Deep tunnelling of CF₃ in 3-(trifluoromethyl)thiophene

The CF₃ group of 3-(trifluoromethyl)thiophene (SMILES FC(F)(F)c1ccsc1) turns about its C–C bond. In cm⁻¹, on 2π-periodic functions,

H = −0.423 d²/dφ² + V, V = 206(1 − cos 3φ)/2 − 29(1 − cos 6φ)/2.

V was fitted to MP2/def2-TZVP energies along a relaxed scan, and F = 0.423 comes from the reduced moment of inertia; the rounded numbers define H.

The ground state, of energy E₀, has period 2π/3. The lowest level whose state gains a phase exp(2πi/3) over that angle lies higher by δ. Bound δ without subtracting two energies. All claims are about this model, not about experiment.

Bounds on E₀, δ and the integrals M and R are rounded outwards (lower ones down, upper ones up), but the tabulated q± and ψ± to the nearest. Ratios, percentages and bounds on δ come from the printed numbers.

Put θ = 3φ, let ψ be the ground state, and write M = ∫ψ² dθ and R = ∫ψ⁻² dθ over one period. Write the other state as fψ, with f(θ + 2π) = exp(2πi/3)f(θ). Then δ = min 3.807∫ψ²|f′|²/∫ψ²|f|². Over any period f changes by √3|f|, so by Cauchy–Schwarz 3|f|² ≤ R∫ψ²|f′|², and δ ≥ 11.421/(MR). Since 4·29 < 206, V rises all the way from θ = 0 to π, and ψ falls. Now try f = 1 + (exp(2πi/3) − 1)t, with t(θ) = R⁻¹∫₀^θ ψ⁻². It has |f|² = 1 − 3t(1 − t), and ψ²t ≤ θ/R up to π, so ∫ψ²|f|² ≥ M − 3π²/R and δ ≤ 11.421/(MR − 3π²).

A rough E₀ is enough. With c = cos θ, exp(2.45c) has local energy 51.14848 − 93.67285c + 51.85152c² ≥ 8.84, which is Barta's lower bound. The state cos^10(θ/2) has ⟨c⟩ = 10/11 and energy 3.807·10²/76 + 206/22 − 29·21/(11·12) ≈ 5.009 + 9.364 − 4.614. So 8.84 ≤ E₀ ≤ 9.76.

Start at the barrier top with ψ = 1, ψ′ = 0, and follow ψ″ = qψ, q = (V − E₀)/3.807, into the well. By Sturm's comparison a larger q makes ψ larger. On 8 steps of 22.5°, use q₊ = (max V − 8.84)/3.807 or q₋ = (min V − 9.76)/3.807, with values of ψ± at each step's end:

θ | V | q₋ | q₊ | ψ₋ | ψ₊
180° to 157.5° | 206.0 to 193.9 | 48.37 | 51.79 | 7.71 | 8.47
157.5° to 135° | 193.9 to 161.3 | 39.81 | 48.61 | 96.1 | 133
135° to 112.5° | 161.3 to 117.7 | 28.34 | 40.06 | 849 | 1670
112.5° to 90° | 117.7 to 74.0 | 16.87 | 28.59 | 4870 | 14900
90° to 67.5° | 74.0 to 38.8 | 7.636 | 17.12 | 17600 | 86300
67.5° to 45° | 38.8 to 15.7 | 1.552 | 7.878 | 40600 | 316000
45° to 22.5° | 15.7 to 3.6 | −1.620 | 1.794 | 61400 | 742000
22.5° to 0° | 3.6 to 0.0 | −2.564 | −1.378 | held | 1150000

The first entries are cosh(6.955π/8) and cosh(7.196π/8). ψ₋ is held constant from the step on which it would turn down, since the true ψ keeps rising. Integrating exactly, M ≤ 2∫ψ₊² ≤ 9.97×10¹¹ and R ≤ 2∫ψ₋⁻² ≤ 0.2877, which already proves δ ≥ 3.98×10⁻¹¹ cm⁻¹. The table refines the steps, and its starred rows use 9.7563 ≤ E₀ ≤ 9.7564, from 11 plane waves and a Schur complement.

steps | M | R | δ | upper/lower | time
8 | [5.89×10⁹, 9.97×10¹¹] | [0.2779, 0.2877] | [3.98×10⁻¹¹, 6.98×10⁻⁹] | 180 | 1 ms
20 | [2.82×10¹⁰, 2.42×10¹¹] | [0.2781, 0.2806] | [1.68×10⁻¹⁰, 1.46×10⁻⁹] | 8.7 | 2 ms
100 | [6.29×10¹⁰, 1.11×10¹¹] | [0.27836, 0.27928] | [3.68×10⁻¹⁰, 6.53×10⁻¹⁰] | 1.77 | 8 ms
500 | [7.37×10¹⁰, 9.48×10¹⁰] | [0.27844, 0.27916] | [4.31×10⁻¹⁰, 5.57×10⁻¹⁰] | 1.29 | 40 ms
2500 | [7.61×10¹⁰, 9.19×10¹⁰] | [0.27846, 0.27914] | [4.45×10⁻¹⁰, 5.39×10⁻¹⁰] | 1.21 | 200 ms
2500* | [7.61×10¹⁰, 7.74×10¹⁰] | [0.279118, 0.279129] | [5.286×10⁻¹⁰, 5.377×10⁻¹⁰] | 1.017 | 200 ms
20000* | [7.668×10¹⁰, 7.684×10¹⁰] | [0.2791228, 0.2791242] | [5.324×10⁻¹⁰, 5.337×10⁻¹⁰] | 1.0024 | 1.5 s

At 2500 steps the rough E₀ accounts for 91% of ln(upper/lower). In the end E₀ is known to 0.0001 cm⁻¹ and δ to 1.3×10⁻¹², or 0.24% of itself; subtraction would need both levels to 13 digits (uncertified, it gives 5.3306×10⁻¹⁰). Half a tunnelling period of the CF₃ group in 3-(trifluoromethyl)thiophene is about 0.031 s. Mathieu's deep-well formula 22.842·√(2/π)·s^(3/4)·exp(−4√s), with s = 206/3.807 ≈ 54.1108 and the term −29(1 − cos 6φ)/2 ignored, gives 6.05×10⁻¹¹, or 0.114 times the lower bound.

Gaps and ratios use the printed bounds unless stated. Intermediate decimals and uncertified values are each rounded from full precision. The final bounds are the row with 20000 steps, and the worked staircase is the first row.